Electron capture from Li²⁺ (n = 3) into Ne⁹⁺ (n = 8)

An electron in ℝ³ has H = −½Δ − 10/r_A − 3/r_B in atomic units, with A and B fixed R apart. In ξ = (r_A+r_B)/R and η = (r_B−r_A)/R, the level 8kδ of NeLi¹²⁺ has axial angular momentum m = 2, no node in ξ and 5 nodes in η, and 9lδ has one more in η (the names are those of the united atom). How close do their energies E come for 15 ≤ R ≤ 25?

Bounds are rounded outwards (lower ones down, upper ones up). Percentages and the tables' bounds on the gap come from the printed numbers.

A's n = 8 parabolic state with n₁ = 0, n₂ = 5 has E ≈ −25/32 − 3/R − 18/R² − 2088/(25R³), and B's n = 3 state with n₂ = 0 has E ≈ −1/2 − 10/R + 40/R³. To order 1/R these uncertified curves meet at 7/(9/32) = 24.9, and with all their terms at 20.8. Their combinations have 5 + 0 = 5 or 6 nodes in η.

With E = −2p²/R², 2r_Ar_B(H−E) is the sum of X = −∂(ξ²−1)∂ + 4/(ξ²−1) + p²(ξ²−1) − 13Rξ on ξ > 1 and Y = −∂(1−η²)∂ + 4/(1−η²) + p²(1−η²) − 7Rη on |η| < 1. Both levels use X's lowest eigenvalue α, with Y's sixth or seventh β. Those never coincide, so 8kδ and 9lδ can't cross. As α + β grows with p and vanishes at a level, the level is above a trial energy exactly when α + β > 0 there. On Laguerre and Legendre series, X and Y are diagonal plus a sum of squares. Dropping the squares beyond a cut gives exact floors under α and β, and zeroing the coefficients beyond it gives ceilings.
At R = 20.87 and p = 14.605, 8kδ has α ≤ −211.8 and β ≤ 211.7, so α + β ≤ −0.1, and 9lδ has α ≥ −211.81 and β ≥ 211.93, so α + β ≥ 0.12. In Y, 213.3(1−η²) − 146.1η crests at η = −0.34 with the value 238.3, 26.7 above 8kδ's β ≈ 211.6, so the electron has to tunnel from B to A.

At 20.87, cuts at N Laguerre and L Legendre terms give:
N | L | 8kδ | 9lδ | apart by at least | time
2 | 16 | [−1.28, −0.97] | [−1.05, −0.94] | overlap | 20 ms
3 | 18 | [−1.017, −0.979] | [−0.980, −0.973] | overlap | 20 ms
3 | 20 | [−0.9839, −0.9800] | [−0.9798, −0.9782] | 0.0002 | 20 ms
3 | 23 | [−0.98084, −0.98036] | [−0.97910, −0.97859] | 0.00126 | 20 ms
4 | 23 | [−0.98043, −0.98039] | [−0.97865, −0.97862] | 0.00174 | 20 ms
4 | 26 | [−0.98041, −0.98039] | [−0.97864, −0.97862] | 0.00175 | 20 ms

From 15 to 25 the two trade places. The last column has each one's probability (uncertified) of being on B's side of the crest in Y's potential.
R | 8kδ | 9lδ | gap ≤ | on B
15 | [−1.175, −1.174] | [−1.098, −1.097] | 0.078 | 0.90, 0.18
20.5 | [−0.9885, −0.9884] | [−0.9844, −0.9843] | 0.0042 | 0.92, 0.08
20.75 | [−0.9828, −0.9827] | [−0.9807, −0.9806] | 0.0022 | 0.72, 0.28
20.87 | [−0.980400, −0.980399] | [−0.978629, −0.978628] | 0.00178 | 0.43, 0.57
21 | [−0.9783, −0.9782] | [−0.9761, −0.9760] | 0.0023 | 0.15, 0.85
21.2 | [−0.9755, −0.9754] | [−0.9718, −0.9717] | 0.0038 | 0.04, 0.96
25 | [−0.938, −0.937] | [−0.900, −0.899] | 0.039 | <0.01, >0.99

A table says nothing between its rows, but the product RE falls as R grows, by the virial theorem. So on a stretch [x, y] the gap is at least (y × 9lδ's floor at y − x × 8kδ's ceiling at x)/y. For instance,
on [24.02, 25], (24.02×0.945 − 25×0.9)/25 ≥ 0.00795;
on [23.28, 24.02], (23.28×0.952 − 24.02×0.917)/24.02 ≥ 0.00567;
on [22.72, 23.28], (22.72×0.957 − 23.28×0.93)/23.28 ≥ 0.00397;
on [20.879, 20.9], (20.879×0.98023 − 20.9×0.97807)/20.9 ≥ 0.00117;
on [20.858, 20.879], (20.858×0.98061 − 20.879×0.97847)/20.879 ≥ 0.00115;
on [20.837, 20.858], (20.837×0.98101 − 20.858×0.97885)/20.858 ≥ 0.00117;
on [16, 17.14], (16×1.13 − 17.14×1.045)/17.14 ≥ 0.00984;
on [15, 16], (15×1.174 − 16×1.072)/16 ≥ 0.0286.
40 stretches prove a gap of at least 0.00100, 70 stretches (1.9 s) prove 0.00160, and 143 stretches (4.0 s) prove 0.00174. So the least gap is in [0.00174, 0.00178], which fixes it to 2.3%; its top end is 0.36% of Li²⁺'s n = 3 binding energy.

The slopes of the two series differ by 7/R² − 36/R³ − 371/R⁴ = 0.0101 at R = 20.9. With that, Landau–Zener theory (no bound) gives even odds of capture in one passage at the radial speed π(0.00178)²/(2 ln 2 × 0.0101) = 0.00071.